Exactly solvable pieces for the spin-1/2 Heisenberg model on a bond-depleted triangular lattice, J = (1/3, 1, 1, 2/3)

Spins 1/2 sit on an infinite triangular lattice with 1/3 of its bonds removed. Its 2D cell has eight sites (A1 to A4, B1, B2, C1, C2), and A2(−1,0) is A2 shifted by (−1,0) cells. Each cell's 16 bonds form four symmetry classes:
class 1, J₁ = 1/3: A1–A2, A1–A2(−1,0), A3–A4, A3–A4(−1,0) (making chains)
class 2, J₂ = 1: A1–B2, A2–B1, A3–B2(0,−1), A4–B1 (making three-site paths)
class 3, J₃ = 1: A1–C1, A2–C2(0,1), A3–C1, A4–C2 (making three-site paths)
class 4, J₄ = 2/3: A1–B1(−1,0), A2–B2, A3–B1, A4–B2(1,−1) (making three-site paths)
H = Σ J Sᵢ·Sⱼ counts each bond once, with ħ = 1. Bound the ground-state energy per site, e.

Decimal bounds are rounded outwards (lower ones down, upper ones up). Gaps and percentages come from the printed numbers.

Let cₖ be the mean of ⟨S·S⟩ over class k. The classes have 1/2, 1/2, 1/2 and 1/2 bonds per site, so e = (1/6)c₁ + (1/2)c₂ + (1/2)c₃ + (1/3)c₄. An operator inequality on a small piece, averaged over its symmetry copies, constrains c₁, c₂, c₃ and c₄ in any state. Minimizing e under such constraints gives a lower bound. A piece's sites are numbered as listed, and a sum of spins shares its letter with its quantum number.

Single bonds allow −3/4 ≤ c₁, c₂, c₃, c₄ ≤ 1/4, so e ≥ −9/8, with the optimum c = (−3/4, −3/4, −3/4, −3/4).

Stars.
(a) On the three-arm star {A1, B2, C1, B1(−1,0)}, K = S₂+S₃+S₄ and T = S₁+K give S₁·K = (1/2)T(T+1) − (1/2)K(K+1) − 3/8, with minimum −5/4 at (K, T) = (3/2, 1) (next −3/4 at (1/2, 0), then 1/4 at (1/2, 1)). Its bonds 1–2 (class 2), 1–3 (class 3) and 1–4 (class 4) give c₂ + c₃ + c₄ ≥ −5/4, which the last optimum's −9/4 violates.
(b) The three-arm star {A1, A2, B2, C1} has the levels of (a). Its bonds 1–2 (class 1), 1–3 (class 2) and 1–4 (class 3) give c₁ + c₂ + c₃ ≥ −5/4, which the last optimum's −9/4 violates.
By (a) and (b), e = (1/3)(c₂ + c₃ + c₄) + (1/6)(c₁ + c₂ + c₃) ≥ −5/12 − 5/24 = −5/8, now at c = (−1/4, −1/2, −1/2, −1/4).

Simplices.
(c) On the triangle {A1, A2, B2}, T = S₁+S₂+S₃ gives S₁·S₂ + S₁·S₃ + S₂·S₃ = (1/2)T(T+1) − 9/8, with minimum −3/4 at T = 1/2 (next 3/4 at 3/2). Its bonds 1–2 (class 1), 1–3 (class 2) and 2–3 (class 4) give c₁ + c₂ + c₄ ≥ −3/4, which the last optimum's −1 violates.
The new optimum also rests on pieces of an earlier kind.
(d) On the two-arm star {A1, B2, C1}, K = S₂+S₃ and T = S₁+K give S₁·K = (1/2)T(T+1) − (1/2)K(K+1) − 3/8, with minimum −1 at (K, T) = (1, 1/2) (next 0 at (0, 1/2), then 1/2 at (1, 3/2)). Its bonds 1–2 (class 2) and 1–3 (class 3) give c₂ + c₃ ≥ −1, which the last optimum's −1 just meets.
(e) The two-arm star {C1, A1, A3} has the levels of (d). Its two bonds of class 3 give 2c₃ ≥ −1, which the last optimum's −1 just meets.
By (d), (e), (a) and (c), e = (1/6)(c₂ + c₃) + (1/12)(2c₃) + (1/6)(c₂ + c₃ + c₄) + (1/6)(c₁ + c₂ + c₄) ≥ −1/6 − 1/12 − 5/24 − 1/8 = −7/12, now at c = (0, −1/2, −1/2, −1/4).

Pieces with weighted inner bonds.
(f) On the tailed triangle {B1, A2, A3, A4}, K = S₃+S₄, L = S₂+K and T = S₁+L give 2S₁·L + S₃·S₄ = T(T+1) − L(L+1) + (1/2)K(K+1) − 3/2, with minimum −9/4 at (K, L, T) = (0, 1/2, 0) and (1, 3/2, 1) (next −5/4 at (1, 1/2, 0)). Its bonds 3–4 (class 1), 1–2, 1–4 (class 2) and 1–3 (class 4), counted with their weights, give c₁ + 4c₂ + 2c₄ ≥ −9/4, which the last optimum's −5/2 violates.
(g) On the bow tie {B1, A2, A1(1,0), A3, A4}, K = S₂+S₃, L = S₄+S₅, M = K+L and T = S₁+M give 2S₁·M + S₄·S₅ + S₂·S₃ = T(T+1) − M(M+1) + (1/2)L(L+1) + (1/2)K(K+1) − 9/4, with minimum −5/2 at (K, L, M, T) = (0, 1, 1, 1/2) and (1, 1, 2, 3/2) (next −3/2 at (0, 0, 0, 1/2) and (1, 1, 1, 1/2)), up to swapping like groups of sites. Its bonds 2–3, 4–5 (class 1), 1–2, 1–5 (class 2) and 1–3, 1–4 (class 4), counted with their weights, give 2c₁ + 4c₂ + 4c₄ ≥ −5/2, which the last optimum's −3 violates.
By (e), (f) and (g), e = (1/4)(2c₃) + (1/12)(c₁ + 4c₂ + 2c₄) + (1/24)(2c₁ + 4c₂ + 4c₄) ≥ −1/4 − 3/16 − 5/48 = −13/24, now at c = (0, −1/2, −1/2, −1/8).

Trial states give upper bounds.
Put B1, B2, C1 and C2 down and A1, A2, A3 and A4 up in every cell. Then 0 of 4, 4 of 4, 4 of 4 and 4 of 4 bonds are antiparallel, so c = (1/4, −1/4, −1/4, −1/4) and e ≤ −7/24 < −0.2916.
On each antiparallel bond of class 2 or 3, with i up and j down, now apply exp(−2iθ SˣᵢSʸⱼ), and write s = sin θ, u = cos θ. These gates commute, and a partner of spin S shortens a site's mean spin by u^(2S). Summing 2S over a site's partners gives m = 2. With g = uᵐ⁻¹, a gated bond's ⟨S·S⟩ is multiplied by gᵢgⱼ + s(gᵢ + gⱼ), and any other's by u^(2S) for each partner that its ends don't share:
  c₁ = (1/4)u⁴
  c₂ = −(1/4)u² − (1/2)su
  c₃ = −(1/4)u² − (1/2)su
  c₄ = −(1/4)u⁴
At s = 0.48, c ≈ (0.14807, −0.40294, −0.40294, −0.14807) and e ≤ −0.4276.
Or isolate the bonds {A1, B2}, {A2, B1}, {A3, C1} and {A4, C2}, repeated in every cell. Rotation-averaged ground states make all other bonds vanish. So e ≤ (−4 × 3/4)/8 = −3/8 = −0.375.

Each row keeps the pieces above it, except in the last column. Gaps run from the exact fractions above to the −0.4276 of the gated state, relative to its magnitude.
pieces added | inequalities kept for these pieces (the strongest for each left side) | e ≥ | gap | e ≥ from these and single bonds
single bonds | 8 | −1.1250 | 163% | −1.1250
stars | 24 | −0.6250 | 46% | −0.6250
simplices | 1 | −0.5834 | 36% | −0.7917
pieces with weighted inner bonds | 41 | −0.5417 | 27% | −0.6250
The last column also rests on:
  2c₁ + 3c₂ + 2c₃ + 2c₄ ≥ −11/4, from weights 2 (1–2, 1–3, 1–4, 1–5) and 1 (4–5) on the 5-site piece {A1, B2, C1, A2(−1,0), B1(−1,0)}
  for simplices, e = (1/6)(−c₁) + (1/6)c₂ + (1/2)c₃ + (1/3)(c₁ + c₂ + c₄) ≥ −1/24 − 1/8 − 3/8 − 1/4 = −19/24
  for pieces with weighted inner bonds, e = (1/6)(−c₁) + (1/6)c₃ + (1/6)(2c₁ + 3c₂ + 2c₃ + 2c₄) ≥ −1/24 − 1/8 − 11/24 = −5/8
Of the inequalities kept in all rows together, 58 aren't printed above, as no bound in the table needs them.

So −0.5417 ≤ e ≤ −0.4276. The gated state leaves slack 0.1941 in (e), 0.4902 in (f) and 0.5921 in (g). Multiplied by 1/4, 1/12 and 1/24, that is 43%, 36% and 22% of the gap of 0.1141 (101% in all, owing to rounding). With e ≤ −0.4276, single bonds and the lettered inequalities force c₁ ≥ −0.593; −0.672 ≤ c₂ ≤ 0.185; −0.500 ≤ c₃ ≤ −0.271. Separable pairs have c₃ ≥ −1/4, so there are entangled bonds in class 3.

Varying J₁ alone also uses:
  2c₁ + 2c₂ + 2c₃ + c₄ ≥ −9/4, from weights 2 (1–2, 1–3, 1–4) and 1 (3–4) on the tailed triangle {A1, C1, A2, B2}
  4c₁ + 2c₂ + 2c₃ + c₄ ≥ −11/4, from weights 2 (1–2, 1–3, 1–4, 1–5) and 1 (4–5) on the 5-site piece {A1, C1, A2(−1,0), A2, B2}
  4c₁ + c₂ + 2c₃ + 2c₄ ≥ −11/4, from weights 2 (1–2, 1–3, 1–4, 1–5) and 1 (4–5) on the 5-site piece {A1, A2, C1, A2(−1,0), B1(−1,0)}
  2c₁ + 3c₂ + 2c₃ + 2c₄ ≥ −11/4, as above
  4c₁ + 3c₂ + 2c₃ + 3c₄ ≥ −3, from weights 2 (1–2, 1–3, 1–4, 1–5, 1–6) and 1 (3–4, 5–6) on the 6-site piece {A1, C1, A2, B2, A2(−1,0), B1(−1,0)}
The bound is then a broken line:
J₁ | optimal c | e ≥
0 to 1/3 | (1/4, −1/2, −1/2, −1/4) | −7/12 + (1/8)J₁
1/3 to 2/3 | (0, −1/2, −1/2, −1/8) | −13/24
2/3 to 10/9 | (−1/8, −1/2, −1/2, 0) | −1/2 − (1/16)J₁
10/9 to 16/9 | (−1/4, −5/12, −1/2, 1/12) | −31/72 − (1/8)J₁
16/9 to 2 | (−3/8, −1/12, −1/2, −1/12) | −23/72 − (3/16)J₁